The order of the levels of a one-electron model of Nb²⁺

In the continuum in three dimensions, H = −½∇² + V(r) in atomic units, with V(r) = −(3 + 38/(1 + 3.4(e^(1.4r) − 1)))/r. The parameters are round model values. A level's label starts with its number of radial nodes plus ℓ + 1. In what order do the bound levels come, as 39 spin-½ particles fill them, and how short a proof does each step have?

Bounds are rounded outwards (lower ones down, upper ones up), and each staircase's heights away from the curve that it bounds, sometimes with an extra margin. Gaps between levels come from the printed numbers.

At a fixed energy ε, w = √r times the radial function obeys w″ = Qw in the variable ln r, with Q = (ℓ + ½)² + 2r²(V − ε). By Sturm's theorem its zeros count the sector's levels below ε, and raising Q can only remove zeros. So a staircase above Q can prove that one level is below ε, and a staircase below Q that the next is above. The table lists consecutive levels from a validated integration, leaving out the deepest, with the running number of states. It then gives the gap to the next level, between the middles of their intervals and relative to the lower one's binding energy, a separating ε, and the fewest steps found for the two staircases, with at most 60 each and round radii.

level | E between | states | gap | ε | steps
2p | −89.03 and −89.02 | 10 | 80% | −53 | 7 + 6
3s | −17.80 and −17.79 | 12 | 16% | – | none found
3p | −15.00 and −14.99 | 18 | 35% | −12 | 24 + 10
3d | −9.694 and −9.693 | 28 | 66% | −6 | 8 + 15
4s | −3.304 and −3.303 | 30 | 25% | – | none found
4p | −2.465 and −2.464 | 36 | 54% | −1.5 | 15 + 17
4d | −1.139 and −1.138 | 46 | 25% | −1 | 39 + 56
5s | −0.8523 and −0.8522 | 48 | 22% | – | none found
5p | −0.6626 and −0.6625 | 54 | 38% | −0.5 | 15 + 9
5d | −0.4086 and −0.4085 | 64 | – | – | –
In this model the 39 particles leave seven places free in 4d.

Two of these pairs of staircases are written out below. On a step of height ±k², let a be k times its length in ln r. Then y = w′/w becomes k(y + k tanh a)/(k + y tanh a) for +k², and k(y − k tan a)/(k + y tan a) for −k². A finite first step starts w at y = k, and the last step adds a zero if it's entered with y < −k. A wall is an infinitely high step, which starts w at zero or ends the count. Each row gives the radius where a step ends, its height (proved in interval arithmetic), a, the new y and the zeros so far. The proof itself uses unrounded a and y.

For 3d < −6, Q = 6.25 − 6r + 12r² − 380r/(17e^(1.4r) − 12), and a staircase above Q must give at least one zero:
r | height | a | y | zeros
0.099 | 6.26 | – | 2.502 | 0
0.17 | 0.78 | 0.4775 | 1.282 | 0
0.245 | −1.17 | 0.3953 | 0.5555 | 0
0.5 | −2.28 | 1.077 | −1.337 | 0
0.64 | −0.87 | 0.2303 | −2.342 | 0
0.85 | 2.46 | 0.4451 | −4.485 | 0
1.4 | 16.48 | 2.026 | 8.416 | 1
∞ | wall | – | – | 1

For 4s > −6, Q = 0.25 − 6r + 12r² − 380r/(17e^(1.4r) − 12), and a staircase below Q must give at most three zeros:
r | height | a | y | zeros
0.00145 | 0.13 | – | 0.3606 | 0
0.0037 | −0.05 | 0.2095 | 0.2331 | 0
0.006 | −0.23 | 0.2318 | 0.1075 | 0
0.0094 | −0.49 | 0.3143 | −0.1143 | 0
0.014 | −0.83 | 0.3629 | −0.4832 | 0
0.0195 | −1.22 | 0.3660 | −1.089 | 0
0.029 | −1.85 | 0.5398 | −3.661 | 0
0.069 | −4.01 | 1.736 | 0.6984 | 1
0.091 | −4.93 | 0.6145 | −0.7106 | 1
0.125 | −6.07 | 0.7821 | −4.427 | 1
0.67 | −8.84 | 4.992 | 0.9587 | 3
0.82 | −6.49 | 0.5147 | −0.3974 | 3
1 | −4.1 | 0.4018 | −1.372 | 3
1.3 | −0.43 | 0.1720 | −2.336 | 3
∞ | 7.41 | – | k ≈ 2.722 | 3

For 5p < −0.5, Q = 2.25 − 6r + r² − 380r/(17e^(1.4r) − 12), and a staircase above Q must give at least four zeros:
r | height | a | y | zeros
0.028 | 2.26 | – | 1.503 | 0
0.047 | 0.21 | 0.2374 | 0.9126 | 0
0.065 | −0.93 | 0.3127 | 0.4601 | 0
0.085 | −1.86 | 0.3659 | −0.05529 | 0
0.11 | −2.77 | 0.4291 | −0.8294 | 0
0.245 | −3.73 | 1.547 | 4.816 | 1
0.33 | −6.94 | 0.7846 | 0.7736 | 1
0.49 | −7.99 | 1.117 | −3.219 | 1
1.5 | −8.99 | 3.355 | −5.038 | 2
3.3 | −7.39 | 2.143 | −0.2118 | 3
4 | −6.08 | 0.4743 | −1.546 | 3
4.8 | −3.63 | 0.3474 | −3.166 | 3
6 | 2.23 | 0.3332 | −8.430 | 3
8.9 | 28.06 | 2.089 | 6.061 | 4
∞ | wall | – | – | 4

For 5d > −0.5, Q = 6.25 − 6r + r² − 380r/(17e^(1.4r) − 12), and a staircase below Q must give at most two zeros:
r | height | a | y | zeros
0.089 | 1.06 | – | 1.030 | 0
0.14 | −0.7 | 0.3790 | 0.4673 | 0
0.195 | −2.06 | 0.4756 | −0.2328 | 0
0.28 | −3.44 | 0.6710 | −1.894 | 0
2.35 | −5.5 | 4.989 | 1.655 | 2
3.6 | −4.34 | 0.8886 | −0.4595 | 2
4.7 | −2.92 | 0.4556 | −1.494 | 2
6.2 | −0.01 | 0.02770 | −2.553 | 2
∞ | 7.46 | – | k ≈ 2.731 | 2